Bose–Hubbard model on the rhombic chain at filling 2/3

Each site of the infinite rhombic chain (each hub A is linked to the next through two B sites in parallel) holds any number of bosons, n = b†b. An A site (1/3 of all) has 4 neighbours, and a B site has 2 neighbours.
H = −Σ_⟨ij⟩ K_ij + Σ u_i, with K_ij = b_i†b_j + h.c. and u = 3n(n − 1), to which B sites add 3n.
Bound e, the lowest energy per site at mean density ⟨n⟩ = 2/3.

Bounds and percentage ranges are rounded outwards (lower ends down, upper ends up). Gaps and other percentages come from the printed numbers.

Anderson's bound writes H as a sum of overlapping cluster Hamiltonians h, each at least its lowest level. A chemical potential handles the density: replacing u by v = u − 1.17n shifts e by −0.78. Each h conserves N = Σ n, so small N can be diagonalized (levels at or near the minimum are rounded down, to certified floors). For the tail of large N, h is bounded by a sum of one-site floors, since ±K_ij ≤ n_i + n_j.
A bond, from A to B, has h = −K₁₂ + ¼v₁ + ½v₂. On |0, 2⟩, |1, 1⟩, |2, 0⟩ it is [4.83, −√2, 0; −√2, 0.6225, −√2; 0, −√2, 0.915]. For N = 0…3 the lowest levels are 0, −0.8569, −0.8575, 0.046. For whole n the floor is 0.75n² − 2.0425n ≥ 2n − 5.3775 on A and 1.5n² − 1.585n ≥ 2n − 2.085 on B, so h ≥ 2N − 7.4625, which is at least 0.5375 from N = 4 on. So e ≥ 0.78 + 4/3 × (−0.8575) ≥ −0.364.

For the star of bonds around an A site, let h be u − 1.18n at the centre, plus the mean of 2u − 2.36n − 4K over its 4 neighbours. For N = 0…6 the lowest levels are 0, −2.392, −2.9834, −2.9839, −2.493, −1.466, 0.291. For whole n the floor is 3n² − 8.18n ≥ 3n − 10.36 on the centre and 1.5n² − 1.59n ≥ 3n − 3.18 on each of 4 tips, so h ≥ 3N − 23.08, which is at least −2.08 from N = 7 on. The stars add up to H with u replaced by u − 1.18n, so e ≥ 59/75 + 1/3 × (−2.9839) ≥ −0.208.

Trial states bound e from above. The best Gutzwiller product of one-site states that was found has probabilities P(0), P(1), … ≈ 0.161, 0.628, 0.198, 0.013, <0.001, … with |⟨b⟩| = 0.91 on A, and 0.562, 0.408, 0.029, 0.001, <0.001, … with |⟨b⟩| = 0.64 on B. From its unrounded amplitudes, on-site energy 1.537 and hopping −1.5509 give e ≤ −0.013. Products of clusters of 2 and 1 sites, holding 1/4 of the bonds, give −0.030. Matrix-product states of bond dimension 2, 4, 8 and 12 give −0.092, −0.114, −0.118 and −0.119.

In the table, a cluster's bonds first have equal weights within a class, each with its share of its ends. Then each u, n and bond gets its own weight. The chemical potential is optimized for every entry. Sectors up to the listed N (lower for a row's smaller clusters) are certified one by one, on symmetric states, which hold the lowest level by Perron–Frobenius. A double star is a bond and every bond that touches it. 'With all neighbours' adds every adjacent site, and all bonds among them. A ball of radius 2 has the sites within two steps of one, and their bonds. An asterisk means that the tail's floor is reached, so a higher N could do better. Gaps from the reweighted bounds to −0.119 are relative to T = 1.60, the size of the hopping energy in the matrix-product state.
clusters | sites | N ≤ | states in the largest sector | e ≥ (equal) | e ≥ (reweighted) | gap | seconds
bonds | 2 | 24 | 25 | −0.363 | −0.363 | 15% | 0.09
4-rings | 4 | 8 | 55 | −0.247 | −0.247 | 8.0% | 0.07
stars | 5, 3 | 10 | 94 | −0.228 | −0.208 | 5.6% | 0.2
double stars | 6 | 15 | 3771 | −0.197 | −0.182* | 3.9% | 2
bonds with all neighbours | 6 | 12 | 2100 | −0.192 | −0.181 | 3.9% | 0.8
4-rings with all neighbours | 8 | 15 | 17656 | −0.163 | −0.156 | 2.3% | 3
balls of radius 2 | 7, 8 | 15 | 17656 | −0.173 | −0.156 | 2.3% | 6

Once averaged over the lattice's symmetries, a state has the same ⟨n⟩, ⟨u⟩ and ⟨K⟩ throughout each class, and reweighting exploits that. The optimum of the equally weighted 4-rings with all neighbours has these uncertified averages:
part | averages | its best share of the class's u or K
α: 2 A sites of degree 4 | ⟨n⟩ = 1.06, ⟨u⟩ = 1.33 | 1.00
β: 2 B sites of degree 2 | ⟨n⟩ = 0.45, ⟨u⟩ = 1.48 | 0.70
γ: 4 B sites of degree 1 | ⟨n⟩ = 0.49, ⟨u⟩ = 1.61 | 0.30
4 bonds α–β | ⟨K⟩ = 1.18 | 0.66
4 bonds α–γ | ⟨K⟩ = 1.27 | 0.34
After reweighting, ⟨u⟩ = 1.33 on A sites, ⟨u⟩ = 1.55 on B sites and ⟨K⟩ = 1.22 on bonds. Leaving the weights of n, of u or of the bonds unoptimized gives −0.158, −0.160 or −0.162. With all weights free, also making equivalent sites agree on every P(n) up to n = 4 adds nothing visible. At the reweighted optimum (−0.156) the 8-site cluster has N = 4 and 5 with weights 0.06 and 0.94. Thus −0.156 ≤ e ≤ −0.119, and the Gutzwiller bound is too high by 6.6% to 9.0% of T.

With the hopping scaled by s, using reweighted bonds with all neighbours:
s | e ≥ | Gutzwiller e ≤ | its largest |⟨b⟩|
1/4 | 0.874 | 0.917 | 0.54
1/2 | 0.583 | 0.683 | 0.74
3/4 | 0.218 | 0.359 | 0.86
5/4 | −0.601 | −0.412 | 0.94
3/2 | −1.032 (limited by the tail) | −0.828 | 0.95
2 | −1.918 (limited by the tail) | −1.690 | 0.97
As e is concave in s, the true hopping energy at s = 1 is at least (−1.918 + 0.119)/1 = −1.799 and at most (−0.119 − 0.583)/0.5 = −1.404.